The ground-state spin of Fe₇ as a ring of 7 with second-neighbour bonds

All 7 sites are Fe³⁺ (s = 5/2). H = Σ J Sᵢ·Sⱼ over 14 bonds (model values, cm⁻¹):
J = 40 on 1–3, 1–6, 2–4, 2–7, 3–5, 4–6, 5–7
J = 10 on 1–2, 1–7, 2–3, 3–4, 4–5, 5–6, 6–7
Without diagonalizing, which total spin from 1/2 to 35/2 has the least energy E(S)? M is the total Sᶻ.

Bounds are rounded outwards (lower ones down, upper ones up). Differences and the percentage come from the printed bounds.

Lieb–Mattis fails on the loop 1–2–3–1, with its 3 antiferromagnetic bonds. A best collinear state turns 2, 3, 6 down and frustrates 1–7, 2–3, 4–5, 5–7, for an energy −2187.5 + 2×437.5 = −1312.5 and |M| = 5/2.

S(A) sums the spins on the sites A, and a ⊗ b → c gives the sizes of two spins and of their sum. In a coupled state Sᵢ acts as gᵢS(A) (projection theorem), with g = 1 at first. Joining A to B adds the energy K times the product S(A)·S(B), where K = Σ J gᵢgⱼ over the bonds between them:
  Align S(2,5) to 5: g = 1/2.
  Align S(3,6) to 5: g = 1/2.
  S(2,5) with S₇, 5 ⊗ 5/2 → 5/2: product (8.75 − 30 − 8.75)/2 = −15, K = 2×40×(1/2) = 40, energy −600; g scales by (30 − 15)/8.75 = 12/7 and −5/7.
  S₁ with S(3,6), 5/2 ⊗ 5 → 5/2: product (8.75 − 8.75 − 30)/2 = −15, K = 2×40×(1/2) = 40, energy −600; g scales by (8.75 − 15)/8.75 = −5/7 and 12/7.
  S(1,3,6) with S(2,5,7), 5/2 ⊗ 5/2 → 3: product (12 − 8.75 − 8.75)/2 = −2.75, K = 2×10×(−5/7)×(6/7) + 10×(−5/7)×(−5/7) + 2×10×(6/7)×(6/7) + 40×(6/7)×(6/7) = 1810/49, energy −9955/98; g scales by 1/2 and 1/2.
  S(1,2,3,5,6,7) with S₄, 3 ⊗ 5/2 → 1/2: product (0.75 − 12 − 8.75)/2 = −10, K = 2×40×(3/7) + 2×10×(3/7) = 300/7, energy −3000/7.
So min E ≤ −2×600 − 9955/98 − 3000/7 < −1730.1, with S = 1/2. A matrix-product state certifies E(1/2) ≤ −1979.8. Any sector with a lower bound above that is out.

Split H − 177.5M into solvable pieces, whose minima add up to a lower bound. M′ is a piece's own M:
  35 S₁·S₃ − 70M′ is least at 5/2 ⊗ 5/2 → 1: 35×(−7.75) − 70×1 = −341.25; likewise S₁·S₆, S₂·S₄, S₂·S₇, S₃·S₅, S₄·S₆ and S₅·S₇
  2.5 S(1,2,3)² − 12.5M′ is least at spin 3/2: 2.5×3.75 − 12.5×(3/2) = −9.375; likewise S(1,2,7)², S(1,6,7)², S(2,3,4)², S(3,4,5)², S(4,5,6)² and S(5,6,7)²
Bonds in several pieces get their full J: 2×5 = 10 on 1–2; 35 + 5 = 40 on 1–3 (and bonds equivalent by symmetry). The pieces' fields total 2×70 + 3×12.5 = 177.5 on every site. Subtract the squares' s(s+1) terms, 459.375. The sum is −7×341.25 − 7×9.375 − 459.375 = −2913.75, so at M = S, E(S) ≥ −2913.75 + 177.5S. That reaches −1979.8 at S ≈ 5.26, and excludes S ≥ 11/2.

A moment bound minimizes ⟨H⟩ requiring only ⟨O†O⟩ ≥ 0 for spin polynomials O of a given degree (at degree 3, scalars and vectors on connected sites), and that S² acts as S(S+1) in the moments used. Optimality adds two facts about a sector's lowest state: ⟨[H, Sᵢ·Sⱼ×Sₖ]⟩ = 0, and ⟨[O, [H, O]]⟩ ≥ 0 for O = Σ c Sᵢ·Sⱼ. Certified bounds on E(S) (costs are for S = 1/2), with a dash where one wasn't run:
S | multiplets | degree 1 (3 moments, <0.1 s) ≥ | degree 2 (27, <0.1 s) ≥ | + optimality (27, <0.1 s) ≥ | + degree 3 (154, 0.2 s) ≥ | trial ≤
1/2 | 1050 | −2334.3 | −1996.7 | −1995.2 | −1980.5 | −1979.8
3/2 | 1974 | −2296.4 | −1961.2 | −1959.5 | −1941.5 | −1933.0
5/2 | 2666 | −2233.4 | −1900.3 | – | – | –
7/2 | 3060 | −2145.1 | −1814.1 | – | – | –
9/2 | 3150 | −2031.6 | −1701.9 | – | – | –
The spins not listed are already excluded.

Degree 1 removes none; degree 2 removes S = 3/2 to 9/2. E(1/2) is enclosed to 0.7 cm⁻¹ (0.035% of 1979.8). So the ground state has S = 1/2, and not the collinear 5/2. The lowest level of another spin lies between −1941.5 + 1979.8 = 38.3 and −1933 + 1980.5 = 47.5 cm⁻¹ higher.

Uncertified, symmetrized ⟨Sᵢ·Sⱼ⟩ at S = 1/2 in the last relaxation (trial state in brackets), for one bond of each symmetry class: −1.43 (−1.43) on 1–2, −6.71 (−6.71) on 1–3.